The order of the low levels of He₂H₃⁵⁺ (zigzag, R = 1.5 bohr)

Two electrons move in the continuum around fixed nuclei: H(1), He(1), H(2), He(2) and H(3) form a planar zigzag with bonds R and angles of 120°, where R = 1.5. In atomic units Ĥ = h₁ + h₂ + 1/r₁₂, with h = −∇²/2 − 1/r_H(1) − 2/r_He(1) − 1/r_H(2) − 2/r_He(2) − 1/r_H(3). Energies omit the nuclear repulsion, 4·2/1.5 + 2·1/2.598 + 4/2.598 + 2·2/3.969 + 1/5.196 ≈ 8.843. The point group is C2v, with H(1) at (0, −2.60, −0.43), He(1) at (0, −1.30, 0.32) and H(2) at (0, 0, −0.43) and the others placed by symmetry. Levels are numbered 1¹A₁, 2¹A₁, … in each sector. How much of their order can be proved?

Bounds are rounded outwards (lower ones down, upper ones up). Gaps come from the printed numbers.

The states of h below −1.24 are counted by the eigenvalues above 1 of its Birman–Schwinger kernel. Expanding that in 1925 Sturmians, with a bound on the rest, shows that eigenvalue number 24 is at most 0.977, so there are only 23: 9×a₁ + 7×b₂ + 4×b₁ + 3×a₂. Gaussian orbitals |i⟩ approximate those, and 2×b₂ + a₁ + a₂ more allow for correlation. Bounds on their residuals prove h ≥ Σ eᵢ|i⟩⟨i| − 1.24(1 − P), where P projects on all 27. These are the main ones used below, with their radius about the centre of charge, their mean inverse distance from each kind of centre (which shows where they sit) and their e:

orbital | √⟨r²⟩ | ⟨1/r_H(1)⟩ | ⟨1/r_He(1)⟩ | ⟨1/r_H(2)⟩ | e
1a₁ | 1.40 | 0.44 | 1.12 | 0.85 | −4.516
1b₂ | 1.57 | 0.48 | 1.24 | 0.67 | −4.286
2a₁ | 1.54 | 0.46 | 0.76 | 1.23 | −3.129
3a₁ | 2.12 | 0.55 | 0.57 | 0.59 | −2.719
1b₁ | 1.8 | 0.37 | 0.56 | 0.65 | −2.562
2b₂ | 2.6 | 0.73 | 0.56 | 0.44 | −2.528
4a₁ | 2.5 | 0.41 | 0.60 | 0.46 | −2.210

Without repulsion a configuration has its bare energy, the sum of its e. A state with an electron outside P is only known to lie above −4.516 − 1.24 = −5.756, a ceiling on every bound from these orbitals. Bazley's projection restores part of the repulsion: by Cauchy–Schwarz, 1/r₁₂ is at least the operator that is (Q r₁₂ Q)⁻¹ on a set Q of configurations and 0 elsewhere, so that replacement lowers every level. Here Q holds all 729 products, and the true Ĥ in the same space gives upper bounds (38 s). Each gap is relative to the level's distance below the one-electron ion at −4.514.

level | leading configuration (uncertified) | its bare energy | lower | upper | gap
1¹A₁ | (1a₁)² 75% | −4.516 − 4.516 = −9.032 | −8.459 | −8.440 | 0.48%
1³B₂ | 1a₁ 1b₂ 99% | −4.516 − 4.286 = −8.802 | −8.391 | −8.382 | 0.23%
1¹B₂ | 1a₁ 1b₂ 92% | −4.516 − 4.286 = −8.802 | −7.824 | −7.711 | 3.5%
2¹A₁ | (1b₂)² 68% | −4.286 − 4.286 = −8.572 | −7.740 | −7.636 | 3.3%
1³A₁ | 1a₁ 2a₁ 97% | −4.516 − 3.129 = −7.645 | −7.113 | −7.087 | 1.0%
3¹A₁ | 1a₁ 2a₁ 81% | −4.516 − 3.129 = −7.645 | −6.944 | −6.857 | 3.7%
2³B₂ | 1b₂ 2a₁ 96% | −4.286 − 3.129 = −7.415 | −6.900 | −6.876 | 1.0%
2³A₁ | 1a₁ 3a₁ 89% | −4.516 − 2.719 = −7.235 | −6.806 | −6.789 | 0.75%
2¹B₂ | 1b₂ 2a₁ 51% | −4.286 − 3.129 = −7.415 | −6.782 | −6.719 | 2.9%
4¹A₁ | 1a₁ 3a₁ 77% | −4.516 − 2.719 = −7.235 | −6.761 | −6.732 | 1.3%
3¹B₂ | 1a₁ 2b₂ 35% | −4.516 − 2.528 = −7.044 | −6.701 | −6.681 | 0.92%
3³B₂ | 1a₁ 2b₂ 65% | −4.516 − 2.528 = −7.044 | −6.694 | −6.681 | 0.60%
1³B₁ | 1a₁ 1b₁ 95% | −4.516 − 2.562 = −7.078 | −6.608 | −6.588 | 0.96%
1¹B₁ | 1a₁ 1b₁ 91% | −4.516 − 2.562 = −7.078 | −6.558 | −6.525 | 1.6%
4³B₂ | 1b₂ 3a₁ 65% | −4.286 − 2.719 = −7.005 | −6.475 | −6.444 | 1.6%
1¹A₂ | 1b₂ 1b₁ 71% | −4.286 − 2.562 = −6.848 | −6.416 | −6.403 | 0.69%
1³A₂ | 1b₂ 1b₁ 79% | −4.286 − 2.562 = −6.848 | −6.405 | −6.390 | 0.80%
4¹B₂ | 1b₂ 3a₁ 51% | −4.286 − 2.719 = −7.005 | −6.393 | −6.322 | 3.9%
3³A₁ | 1b₂ 2b₂ 69% | −4.286 − 2.528 = −6.814 | −6.387 | −6.360 | 1.5%
5¹A₁ | 1a₁ 4a₁ 41% | −4.516 − 2.210 = −6.726 | −6.342 | −6.294 | 2.7%
4³A₁ | 1a₁ 4a₁ 74% | −4.516 − 2.210 = −6.726 | −6.287 | −6.265 | 1.3%

The same calculation puts every other level at −6.225 or above, so exactly 11·1 + 10·3 = 41 states lie lower, counting each level's spin and spatial degeneracy. The proved order is 1¹A₁ < 1³B₂ < {1¹B₂, 2¹A₁} < 1³A₁ < {3¹A₁, 2³B₂} < 2³A₁ < {2¹B₂, 4¹A₁} < {3¹B₂, 3³B₂} < 1³B₁ < 1¹B₁ < 4³B₂ < {1¹A₂, 1³A₂, 4¹B₂, 3³A₁, 5¹A₁} < 4³A₁, with chains of overlapping enclosures in braces. Within braces, 1¹A₂ lies below 4¹B₂ and 3³A₁; 1³A₂ lies below 3³A₁; 3³A₁ lies below 5¹A₁. Repulsion puts 2³A₁ below 2¹B₂, although 1a₁ 3a₁ starts 0.180 above 1b₂ 2a₁.

Separate Temple–Lehmann bounds with correlated Gaussians narrow 1¹A₁ to [−8.4425871, −8.4424985], 1³B₂ to [−8.3830631, −8.3830401] and 1¹B₂ to [−7.729822, −7.729684].

Where one configuration makes up at least half of both a triplet and a singlet of the same symmetry, the best of these enclosures test Hund's rule. The means are those of the pure configuration in each spin:

configuration | levels | ⟨r₁₂⟩ | ⟨1/r₁₂⟩ | singlet − triplet | lower level
1a₁ 1b₂ | 1³B₂, 1¹B₂ | 2.57, 1.12 | 0.426, 1.22 | [0.6532181, 0.6533791] | triplet
1a₁ 2a₁ | 1³A₁, 3¹A₁ | 2.00, 1.79 | 0.579, 0.833 | [0.143, 0.256] | triplet
1b₂ 2a₁ | 2³B₂, 2¹B₂ | 2.22, 1.80 | 0.555, 0.764 | [0.094, 0.181] | triplet
1a₁ 3a₁ | 2³A₁, 4¹A₁ | 2.43, 2.24 | 0.496, 0.611 | [0.028, 0.074] | triplet
1a₁ 1b₁ | 1³B₁, 1¹B₁ | 2.24, 2.04 | 0.522, 0.628 | [0.030, 0.083] | triplet
1b₂ 3a₁ | 4³B₂, 4¹B₂ | 2.46, 2.37 | 0.505, 0.581 | [0.051, 0.153] | triplet
1b₂ 1b₁ | 1³A₂, 1¹A₂ | 2.26, 2.23 | 0.520, 0.575 | [−0.026, 0.002] | undecided